Bottom of the lowest band, from local energies, in a hexagonal lattice with space group P6/mmm

A particle in the infinite continuum has H = −∇² + V, where

V = −0.5 C₁ + 0.6 C₂
C₁ = cos x + cos y + cos(x − y)
C₂ = [cos x + cos y + cos(x − y)] cos z

The coordinates are the phases bᵢ·r of the cell's reciprocal basis, so ∇² = ∂x² + ∂x∂y + ∂y² + 1.5∂z², with energies in units of ħ²b₁²/2m. Reciprocal vectors G = (h, j, l) have integer entries, and |G|² = h² + hj + j² + 1.5l². Bound the least energy E₀, which is measured from V's mean.

Bounds are rounded outwards (lower ones down, upper ones up). Percentages come from the printed numbers.

Term by term, V ≥ v = −(0.5×3 + 0.6×3) = −3.3. To improve on E₀ ≥ −3.3, write H = (∇ + ∇S)†·(∇ + ∇S) + ε, with S real and periodic. Here ε = V + ∇²S − |∇S|² is the local energy of exp(−S). The first term is nonnegative and annihilates exp(−S), so min ε ≤ E₀ ≤ max ε (Barta).

Build S from C₁ and C₂. Each symmetrized wave C below has −∇²C = tC, so its coefficient in ∇Cᵢ·∇Cⱼ is that in CᵢCⱼ times (tᵢ + tⱼ − t)/2.

wave | t | size at most
C₁ | 1 | 3
C₂ | 2.5 | 3
C₃ = cos z | 1.5 | 1
C₄ = cos(2x − y) + cos(x − 2y) + cos(x + y) | 3 | 3
C₅ = cos 2x + cos 2y + cos(2x − 2y) | 4 | 3
C₆ = [cos(2x − y) + cos(x − 2y) + cos(x + y)] cos z | 4.5 | 3
C₇ = [cos 2x + cos 2y + cos(2x − 2y)] cos z | 5.5 | 3
C₈ = cos 2z | 6 | 1
C₉ = [cos x + cos y + cos(x − y)] cos 2z | 7 | 3
C₁₀ = [cos(2x − y) + cos(x − 2y) + cos(x + y)] cos 2z | 9 | 3
C₁₁ = [cos 2x + cos 2y + cos(2x − 2y)] cos 2z | 10 | 3

C₁² = 3/2 + C₁ + C₄ + (1/2) C₅, so |∇C₁|² = 3/2 + (1/2) C₁ − (1/2) C₄ − (1/2) C₅
C₁C₂ = (3/2) C₃ + C₂ + C₆ + (1/2) C₇, so ∇C₁·∇C₂ = (3/2) C₃ + (1/2) C₂ − (1/2) C₆ − (1/2) C₇
C₂² = 3/4 + (1/2) C₁ + (1/2) C₄ + (1/4) C₅ + (3/4) C₈ + (1/2) C₉ + (1/2) C₁₀ + (1/4) C₁₁, so |∇C₂|² = 15/8 + C₁ + (1/2) C₄ + (1/8) C₅ − (3/8) C₈ − (1/2) C₉ − C₁₀ − (5/8) C₁₁

For S = s₁C₁ + s₂C₂, ε has mean −1.5 s₁² − 1.875 s₂², and its terms include C₁ times −0.5 − s₁ − 0.5 s₁² − s₂² and C₂ times 0.6 − 2.5 s₂ − s₁s₂.

The coefficients −0.5 and 0.24 would make ∇²S cancel V. Tuned for a term-by-term estimate, S = −0.11 C₁ + 0.23 C₂ gives
ε = −0.1173375 − 0.44895 C₁ + 0.0503 C₂ + 0.0759 C₃ − 0.0204 C₄ − 0.0005625 C₅ − 0.0253 C₆ − 0.0253 C₇ + 0.0198375 C₈ + 0.02645 C₉ + 0.0529 C₁₀ + 0.0330625 C₁₁.
The waves add up to at most 2.1455 in size, so E₀ ≥ −2.263.

Tuned for the true minimum, S = −0.3 C₁ + 0.2 C₂ gives
ε = −0.21 − 0.285 C₁ + 0.16 C₂ + 0.18 C₃ + 0.025 C₄ + 0.04 C₅ − 0.06 C₆ − 0.06 C₇ + 0.015 C₈ + 0.02 C₉ + 0.04 C₁₀ + 0.025 C₁₁.
At (0, 0, π/2), ε ≈ −1.140, and subdivision proves −1.182 ≤ ε ≤ 0.46 everywhere.

Since min ε is concave in S, it can be maximized numerically, and then proved by subdivision. The listed waves join S in order of their terms' sizes in the last ε above. The shortfall is measured from the upper end of −0.8088 ≤ E₀ ≤ −0.8087, which Ritz's method and a Schur complement give in 864 fully symmetric functions (the ground state is positive, so it has that symmetry).

waves in S | rounded coefficients of C₁, C₂ | E₀ ≥ | relative shortfall | time
C₁ and C₂ | −0.31, 0.21 | −1.175 | 45% | 74 ms
+ C₃, C₆ | −0.44, 0.22 | −0.999 | 24% | 0.6 s
+ C₅, C₇, C₁₀ | −0.46, 0.21 | −0.950 | 17% | 2.6 s
+ C₄, C₈, C₉, C₁₁ | −0.52, 0.15 | −0.888 | 9.8% | 0.4 s
+ 11 more from the previous row's ε | −0.60, 0.19 | −0.828 | 2.4% | 0.97 s

Add one wave to C₁ and C₂ and optimize again, for six of the nine others. C₃ with a rounded coefficient of 0.16 gives E₀ ≥ −1.074 (removing 28% of the shortfall), C₄ with 0.036 gives −1.156 (5.2%), C₅ with 0.015 gives −1.160 (4.1%), C₆ with −0.048 gives −1.038 (37%), C₇ with −0.026 gives −1.074 (28%) and C₁₀ with 0.016 gives −1.075 (27%).

Second-order perturbation theory gives −0.5²×(3/2)/1 − 0.6²×(3/4)/2.5 ≈ −0.4830, which is provably too high, by about 40% of |E₀|.